BC¹⁰⁺ at a bond length of 3, lowest δ state: bounding the mean inverse distance from the nucleus of charge 6 from both sides by a moment bootstrap

An electron moves around two fixed nuclei on the z axis: A, of charge 6, at z = −1.5, and B, of charge 5, at z = 1.5. Its distances are a from A and b from B. E is the lowest level with angular momentum 2 about the z axis. In atomic units, without the constant Coulomb energy between A and B,
  H = −∇²/2 + V, with V = −6/a − 5/b.
Take it as known from a trial state that E ≤ −3.62522. The trial state's other means are not bounds, however. The task is to bound the mean inverse distance from the nucleus of charge 6 in the exact state, without a basis set.

Use the prolate spheroidal coordinates λ = (a + b)/3 and μ = (a − b)/3, and let p = λ² − μ², so that λ ≥ 1, −1 ≤ μ ≤ 1 and V = 2μ/(3p) − 22λ/(3p). The lowest state is unique and has no nodes beyond those that its symmetry forces, so it is χ times a function of λ and μ, where χ = (x + iy)². As ∇²χ = 0, ∇²(χf) = χΔf, where Δf = ∇²f + 2∇χ·∇f/χ. Then
  |∇λ|² = 4(λ² − 1)/(9p), |∇μ|² = 4(1 − μ²)/(9p), ∇λ·∇μ = 0, Δλ = 8λ/(3p), Δμ = −8μ/(3p).
The quantity to bound is the mean of O = 2λ/(3p) − 2μ/(3p). In the trial state, which comes from a large variational calculation, this mean is about 0.632 (computed).

Let ψ be the lowest state, ⟨X⟩ the mean of X with weight |ψ|², and g = ∇ ln(ψ/χ). For any function f, ⟨f(H − E)⟩ = 0, which after integrating by parts reads
  ⟨f|g|²/2 + f(V − E) − Δf/4⟩ = 0.
For any vector field Y, integrating by parts gives
  ⟨Y·g + div Y/2⟩ = 0,
where div includes the weight |χ|², so that div(h∇v) = ∇h·∇v + hΔv. Here Y and ∇f must stay bounded near the charges, have no jumps, and grow at most like a power, so that no boundary term is left. The bootstrap keeps a few of these identities, forgets that they come from a wave function, and allows any probability distribution of the configuration and of g that satisfies them. The bound is the most extreme mean of any allowed distribution. An identity that this distribution already satisfies can't improve it alone. One that it violates may not either, if other distributions tie with it. To prove a bound, add the identities with multipliers, so that f and Y become sums. Completing the square in g gives
  ⟨f(V − E) − Δf/4 + div Y/2 − |Y|²/(2f)⟩ ≤ 0, provided that f ≥ 0.
As f ≥ 0, this stays true with E raised to −3.62522. Call the function in these brackets U. Then if O + U ≥ C everywhere, ⟨O⟩ ≥ C, and if O − U ≤ C everywhere, ⟨O⟩ ≤ C. “Proved” means that this was verified rigorously for all configurations by Bernstein subdivision. Proved bounds are rounded outwards. Limits are for ε → 0⁺, and a vanishing probability can still add to a mean that is large there. The distributions are rounded, so they meet even the kept identities only to within about 3% of their terms.

Each round scans a list of 27 simple identities for single additions, taking each f with its matching Y. It also looks for groups, by adding all the identities up to some degree and, if they gain, dropping the least useful in turn. It sets aside additions that gain too little, are numerically doubtful, or would bring more than 6 new identities or 14 in all. Of the rest it keeps the one with the largest estimate of ln(old gap/new gap)/(n + 1), even if another has a better bound. Here n is the number of identities added, and the gap is to the trial state's mean of O. Any other additions shown are picked afterwards, and only if their bounds are worse and don't nearly tie. The tests on the distributions also come afterwards, and play no part in the choice.

First the lower bound. Start with (1) and (2):
  (1) f = 1: ⟨|g|²⟩/2 + 2⟨μ/p⟩/3 − 22⟨λ/p⟩/3 − E = 0.
  (2) Y = ∇λ: ⟨∇λ·g⟩ + 4⟨λ/p⟩/3 = 0.
These alone give nothing beyond the range of O itself (computed).

Round 1. Some of the candidate identities:
  (3) f = μ: ⟨μ|g|²⟩/2 + 2⟨μ/p⟩/3 − 22⟨λμ/p⟩/3 + 2⟨μ²/p⟩/3 − E⟨μ⟩ = 0.
  (4) Y = μ∇λ: ⟨μ∇λ·g⟩ + 4⟨λμ/p⟩/3 = 0.
  (5) f = λ: ⟨λ|g|²⟩/2 − 2⟨λ/p⟩/3 − 22⟨λ²/p⟩/3 + 2⟨λμ/p⟩/3 − E⟨λ⟩ = 0.
  (6) Y = λ∇λ: ⟨λ∇λ·g⟩ + 14⟨λ²/p⟩/9 − 2⟨1/p⟩/9 = 0.
  (7) Y = μ∇μ: ⟨μ∇μ·g⟩ + 2⟨1/p⟩/9 − 14⟨μ²/p⟩/9 = 0.
  (8) Y = ∇μ: ⟨∇μ·g⟩ − 4⟨μ/p⟩/3 = 0.
Adding identities to those kept so far would give (computed):
  (3) and (4): no gain (meaning under about 1% of what is left to gain)
  (5) and (6): ⟨O⟩ ≥ 0.22
  (7): ⟨O⟩ ≥ 0.49
  (8): ⟨O⟩ ≥ 0.37
Keep (7). With f = 1 and Y = 3.3∇λ − 2.4μ∇μ, ⟨O⟩ ≥ 0.489 is proved.
The allowed distribution with the smallest ⟨O⟩ is about this one (computed), which no wave function has:
  probability 0.52 at λ = 1.56, μ = −0.53 (1.5 from A), with g = −3.3∇λ − 1.27∇μ
  probability 0.48 at λ = 1.56, μ = 0.53 (1.5 from B), with g = −3.3∇λ + 1.27∇μ

Round 2. Some of the candidate identities, tested on this distribution with E = −3.62522:
  (8) as above.
    Here the left side is −0.0075 + 0.0131 ≈ 0.0056.
  (3) as above.
    Here the left side is −0.037 − 0.007 + 0.113 + 0.087 − 0.077 ≈ 0.079.
  (4) as above.
    Here the left side is 0.0207 − 0.0205 ≈ 0.0002.
  (9) Y = μ²∇λ: ⟨μ²∇λ·g⟩ + 4⟨λμ²/p⟩/3 = 0.
    Here the left side is −0.274 + 0.271 ≈ −0.003.
  (10) Y = μ²∇μ: ⟨μ²∇μ·g⟩ + 4⟨μ/p⟩/9 − 16⟨μ³/p⟩/9 = 0.
    Here the left side is −0.00212 − 0.00438 + 0.00492 ≈ −0.00158.
  (11) f = λ²: ⟨λ²|g|²⟩/2 + 2⟨1/p⟩/9 − 14⟨λ²/p⟩/9 − 22⟨λ³/p⟩/3 + 2⟨λ²μ/p⟩/3 − E⟨λ²⟩ = 0.
    Here the left side is 4.2 + 0.1 − 1.8 − 12.9 − 0.02 + 8.8 ≈ −1.6.
  (12) Y = λ²∇λ: ⟨λ²∇λ·g⟩ + 16⟨λ³/p⟩/9 − 4⟨λ/p⟩/9 = 0.
    Here the left side is −2.38 + 3.14 − 0.32 ≈ 0.44.
Adding identities to those kept so far would give (computed):
  (9): no gain
  (3), (4), (8) and (10): ⟨O⟩ ≥ 0.545
  (11) and (12): ⟨O⟩ ≥ 0.502
  (4): no gain
  (8): no gain
Keep (3), (4), (8) and (10). Leaving one of them out would give, for example (computed):
  (3), (4) and (8) alone: ⟨O⟩ ≥ 0.495
  (3), (8) and (10) alone: no gain
With f = 1.3 + 0.93μ and Y = (4.3 + 3.3μ)∇λ + (0.7 − 2.6μ − 2.5μ²)∇μ, ⟨O⟩ ≥ 0.543 is proved.
The allowed distribution with the smallest ⟨O⟩ is about this one (computed), which no wave function has:
  probability 0.722 at λ = 1.56, μ = −0.41 (1.7 from A), with g = −3.21∇λ − 1.46∇μ
  probability 0.2 at λ = 1.56, μ = 0.56 (1.5 from B), with g = −3.38∇λ + 0.85∇μ
  probability 0.078 at λ = 1.8, μ = −1 (on the axis, 1.2 from A), with g = −2.7∇λ − 2.16∇μ

Round 3. Some of the candidate identities, tested on this distribution with E = −3.62522:
  (5) as above.
    Here the left side is 2.61 − 0.47 − 8.20 − 0.12 + 5.72 ≈ −0.46.
  (13) Y = λ∇μ: ⟨λ∇μ·g⟩ − 4⟨λμ/p⟩/3 = 0.
    Here the left side is −0.230 + 0.245 ≈ 0.015.
  (14) Y = λμ∇μ: ⟨λμ∇μ·g⟩ + 2⟨λ/p⟩/9 − 14⟨λμ²/p⟩/9 = 0.
    Here the left side is 0.131 + 0.157 − 0.299 ≈ −0.011.
  (11) as above.
    Here the left side is 4.1 + 0.10 − 1.7 − 13.0 − 0.2 + 9.1 ≈ −1.6.
  (12) as above.
    Here the left side is −2.38 + 3.15 − 0.31 ≈ 0.46.
  (15) Y = λ²∇μ: ⟨λ²∇μ·g⟩ − 4⟨λ²μ/p⟩/3 = 0.
    Here the left side is −0.359 + 0.403 ≈ 0.044.
  (6) as above.
    Here the left side is −1.50 + 1.74 − 0.10 ≈ 0.14.
Adding identities to those kept so far would give (computed):
  (5), (11), (12), (13), (14) and (15): ⟨O⟩ ≥ 0.590
  (13): ⟨O⟩ ≥ 0.547
  (5) and (6): ⟨O⟩ ≥ 0.553
  (11) and (12): ⟨O⟩ ≥ 0.548
Keep (5), (11), (12), (13), (14) and (15). Leaving one of them out would give, for example (computed):
  (5), (11), (12), (13) and (14) alone: ⟨O⟩ ≥ 0.574
  (5), (11), (13), (14) and (15) alone: ⟨O⟩ ≥ 0.574
With f = 1.213 − 0.13λ + 0.98μ + 0.2λ² and Y = (3.55 + 3.5μ + 0.7λ²)∇λ + (2.95 − 2.9λ − 1.4μ + λ² − λμ − 2.7μ²)∇μ, ⟨O⟩ ≥ 0.588 is proved.
One more round was tried, but did not end in a better proved bound.

Now the upper bound. Start with (1) and (2).
With f = 0.23 and Y = 2.4∇λ, ⟨O⟩ ≤ 4.8 is proved.
The allowed distribution with the largest ⟨O⟩ is about this one (computed), which no wave function has:
  probability 1 at λ = 1/ε + 1, μ = 0 (far away, in the midplane), with g = −10.4∇λ
  probability 7ε at λ = 1, μ = ε − 1 (at A), with g = −10.4∇λ

Round 1. Some of the candidate identities, tested on this distribution with E = −3.62522:
  (7) as above.
    Here the left side is 0 + 0.78 − 5.44 ≈ −4.66.
  (8) as above.
    Here the left side is 0 + 4.67 ≈ 4.67.
  (4) as above.
    Here the left side is 0 − 4.67 ≈ −4.67.
Adding identities to those kept so far would give (computed):
  (7): ⟨O⟩ ≤ 1.0
  (8): ⟨O⟩ ≤ 2.1
  (4): no gain
Keep (7). With f = 0.43 and Y = 2∇λ − 2μ∇μ, ⟨O⟩ ≤ 0.97 is proved.
The allowed distribution with the largest ⟨O⟩ is about this one (computed), which no wave function has:
  probability 1 at λ = 1.38, μ = −0.69 (1.0 from A), with g = −4.65∇λ − 3.21∇μ

Round 2. Some of the candidate identities, tested on this distribution with E = −3.62522:
  (3) as above.
    Here the left side is −2.68 − 0.32 + 4.89 + 0.22 − 2.50 ≈ −0.39.
  (4) as above.
    Here the left side is 0.903 − 0.889 ≈ 0.014.
  (8) as above.
    Here the left side is −0.523 + 0.644 ≈ 0.121.
  (5) as above.
    Here the left side is 5.36 − 0.64 − 9.78 − 0.44 + 5.00 ≈ −0.50.
  (6) as above.
    Here the left side is −1.81 + 2.07 − 0.16 ≈ 0.10.
  (13) as above.
    Here the left side is −0.722 + 0.889 ≈ 0.167.
Adding identities to those kept so far would give (computed):
  (8): ⟨O⟩ ≤ 0.85
  (5) and (6): no gain
  (3), (4) and (13): ⟨O⟩ ≤ 0.72
  (4): no gain
Keep (3), (4) and (13). Leaving one of them out would give, for example (computed):
  (3) and (4) alone: ⟨O⟩ ≤ 0.87
  (3) and (13) alone: ⟨O⟩ ≤ 0.86
With f = 0.929 − 0.76μ and Y = (3.5 − 3μ)∇λ + (λ − 3.3μ)∇μ, ⟨O⟩ ≤ 0.723 is proved.
The allowed distribution with the largest ⟨O⟩ is about this one (computed), which no wave function has:
  probability 0.943 at λ = 1.54, μ = −0.46 (1.6 from A), with g = −3.82∇λ − 2.39∇μ
  probability 0.039 at λ = 1.2, μ = −1 (on the axis, 0.30 from A), with g = −3.85∇λ − 2.66∇μ
  probability 0.018 at λ = 1, μ = 0.6 (between A and B, 0.60 from B), with g = −3.59∇λ + 2.07∇μ

Round 3. Some of the candidate identities, tested on this distribution with E = −3.62522:
  (8) as above.
    Here the left side is −0.349 + 0.363 ≈ 0.014.
  (11) as above.
    Here the left side is 5.8 + 0.1 − 1.9 − 13.0 − 0.4 + 8.4 ≈ −1.0.
  (12) as above.
    Here the left side is −2.51 + 3.16 − 0.36 ≈ 0.29.
  (5) as above.
    Here the left side is 3.83 − 0.54 − 8.74 − 0.27 + 5.50 ≈ −0.22.
  (9) as above.
    Here the left side is −0.282 + 0.345 ≈ 0.063.
Adding identities to those kept so far would give (computed):
  (8): ⟨O⟩ ≤ 0.707
  (11) and (12): ⟨O⟩ ≤ 0.711
  (5), (8) and (11): ⟨O⟩ ≤ 0.679
  (9): ⟨O⟩ ≤ 0.708
Keep (5), (8) and (11). Leaving one of them out would give, for example (computed):
  (5) and (8) alone: ⟨O⟩ ≤ 0.707
  (8) and (11) alone: ⟨O⟩ ≤ 0.707
With f = 1.186 − 0.19λ − 0.84μ + 0.04λ² and Y = (3.82 − 3μ)∇λ + (1.4 + 0.08λ − 3.52μ)∇μ, ⟨O⟩ ≤ 0.681 is proved.
The allowed distribution with the largest ⟨O⟩ is about this one (computed), which no wave function has:
  probability 0.808 at λ = 1.51, μ = −0.55 (1.4 from A), with g = −3.77∇λ − 2.38∇μ
  probability 0.097 at λ = 2.3, μ = 0.5 (2.7 from B), with g = −4.29∇λ + 0.33∇μ
  probability 0.07 at λ = 1, μ = 0.45 (between A and B, 0.83 from B), with g = −3.75∇λ + 0.16∇μ
  probability 0.025 at λ = 1.26, μ = −1 (on the axis, 0.39 from A), with g = −3.69∇λ − 2.71∇μ

Round 4. Some of the candidate identities, tested on this distribution with E = −3.62522:
  (16) Y = λμ∇λ: ⟨λμ∇λ·g⟩ + 14⟨λ²μ/p⟩/9 − 2⟨μ/p⟩/9 = 0.
    Here the left side is 0.598 − 0.761 + 0.048 ≈ −0.115.
  (12) as above.
    Here the left side is −2.90 + 3.22 − 0.36 ≈ −0.04.
  (6) as above.
    Here the left side is −1.74 + 1.85 − 0.12 ≈ −0.01.
Adding identities to those kept so far would give (computed):
  (16): ⟨O⟩ ≤ 0.661
  (12): no gain
  (6): no gain
Keep (16). With f = 1.365 − 0.2λ − 1.019μ + 0.04λ² and Y = (4.4 − 3.3μ − 0.22λμ)∇λ + (1.7 − 0.1λ − 4.28μ)∇μ, ⟨O⟩ ≤ 0.662 is proved.

Together, 0.588 ≤ ⟨O⟩ ≤ 0.662.